Moment bounds for ions of spin 1/2 and 1 joined by a ligand at 150°

The cluster has five orbitals and seven electrons, with model parameters in eV:
- ion A: orbital d₁ at ε = −3; U = 5
- ligand L: orbitals x and y at ε = −8; U = 4, J = 0.8
- ion B: orbitals d₁ and d₂ at ε = −6.4; U = 5, J = 0.8
Each atom has Σ εᵢnᵢ + U Σ nᵢ↑nᵢ↓, plus Kanamori's (U − 5J/2)nᵢnⱼ − 2J Sᵢ·Sⱼ + J(c†ᵢ↑c†ᵢ↓cⱼ↓cⱼ↑ + h.c.) for each pair of its orbitals. The hopping −t Σσ (c†ᵢσ cⱼσ + h.c.) has t = 1.45 for A(d₁)–L(x); t = −1.45 for B(d₁)–L(x); t = 0.39 for A(d₁)–L(y) and B(d₁)–L(y).

E(S) is this finite model's lowest energy with total spin S, measured from −29.2 eV, the rounded minimum without hopping. Do high-degree operators on single atoms or bilinears between atoms give the better lower bound?

Bounds are rounded outwards (lower ones down, upper ones up). Gaps and percentages come from the printed numbers, and those marked ≤ are rounded up.

Writing n(s) for n electrons with spin s, the interacting atoms have these lowest energies at and near their fillings:
- A: 0(0) at 0; 1(1/2) at −3; 2(0) at −1
- L: 2(0) at −12.8; 2(1) at −14.4; 3(1/2) at −16; 4(0) at −16
- B: 1(1/2) at −6.4; 2(0) at −8.6; 2(1) at −10.2; 3(1/2) at −8.2

Without hopping, a lowest state has 1(1/2) on A, 4(0) on L and 2(1) on B, at −3 − 16 − 10.2. With it, numerical eigenvectors give E(1/2) ≤ −1.74558 and E(3/2) ≤ −1.40291. For certified lower bounds we minimize ⟨H⟩ over symmetric moments that make ⟨X†Y⟩ positive semidefinite for X and Y in one list for the whole cluster, in a state annihilated by Σnᵢ − 7, by the total Sᶻ − S and S⁺, and by operators that lead to an impossible sector. The list always has 1, c, c† and the bilinears within each atom.

One route adds the bilinears between atoms, which gives the D, Q and G conditions. The other makes each interacting atom's density matrix positive, and adds the spin-½ parts of its cubic operators c†cc and quintic ones c†c†ccc, with adjoints, in which just one orbital, a hopping one, appears an odd number of times. For example, with L's orbitals numbered in order, the commutator of c₁↑ with that atom's energy is −8c₁↑ + 4n₁↓c₁↑ + 1.6n₂↑c₁↑ + 2.4n₂↓c₁↑ − 0.8S⁻₂c₁↓ + 0.8c†₁↓c₂↓c₂↑. Spin dressing adds Sᶻc↑ + S⁻c↓, with an ion's spin and another atom's hopping electron.

constraints | moments for each S | seconds | E(1/2) ≥ | E(3/2) ≥ | gap/|E(1/2)|
atomic density matrices | 127, 127 | 0.4 | −2.651 | −1.4235 | 52%
those + cubic | 277, 277 | 1.5 | −1.897 | −1.40292 | 8.7%
those + cubic + quintic | 549, 549 | 4.1 | −1.876 | −1.40292 | 7.5%
DQG | 273, 273 | 0.9 | −1.74567 | −1.40292 | ≤0.01%
DQG + atomic density matrices | 285, 285 | 2.2 | −1.74567 | −1.40292 | ≤0.01%
both routes | 645, 645 | 6.4 | −1.74560 | −1.40292 | ≤0.01%
both + spin dressing | 847, 847 | 9.4 | −1.74560 | −1.40292 | ≤0.01%

For the doublet, which hopping takes down to −1.75 eV, DQG ends within 0.09 meV, while the atomic route leaves 130.42 meV. The trial states put the quartet 342.67 meV above the doublet, and the table proves at least 342.66 meV. These are some uncertified optimal moments for S = 1/2, each rounded on its own, where a hop is Σσ (c†c + h.c.).

mean of | first row | with cubic | DQG | last row | trial state, symmetrized
electrons in A(d₁) | 1.000 | 1.135 | 1.215 | 1.215 | 1.215
electrons in L(x) | 1.410 | 1.539 | 1.558 | 1.558 | 1.558
electrons in L(y) | 1.955 | 1.966 | 1.988 | 1.988 | 1.988
electrons in B(d₁) | 1.000 | 1.126 | 1.240 | 1.240 | 1.240
electrons in B(d₂) | 1.635 | 1.234 | 1.000 | 1.000 | 1.000
spin squared on A | 0.750 | 0.625 | 0.565 | 0.565 | 0.565
spin squared on B | 1.206 | 1.460 | 1.651 | 1.651 | 1.651
hop A(d₁)–L(x) | 1.290 | 1.014 | 0.999 | 0.999 | 0.999
hop A(d₁)–L(y) | 0.231 | 0.211 | 0.100 | 0.100 | 0.100
hop L(x)–B(d₁) | −1.290 | −0.995 | −0.973 | −0.973 | −0.973
hop L(y)–B(d₁) | 0.231 | 0.206 | 0.093 | 0.093 | 0.093
spin product of A and B | −0.399 | −0.515 | −0.600 | −0.600 | −0.600

Scaling every hopping changes the comparison as follows, leaving out S = 3/2 (within 1 meV throughout).

S | factor | E(S) ≤ | with cubic | gap | DQG | gap
1/2 | 0.25 | −0.13696 | −0.1413 | 3.2% | −0.13697 | ≤0.01%
1/2 | 0.5 | −0.51220 | −0.5542 | 8.2% | −0.51223 | ≤0.01%
1/2 | 2 | −5.16963 | −5.397 | 4.4% | −5.16967 | ≤0.01%
1/2 | 4 | −13.19734 | −13.442 | 1.9% | −13.19758 | ≤0.01%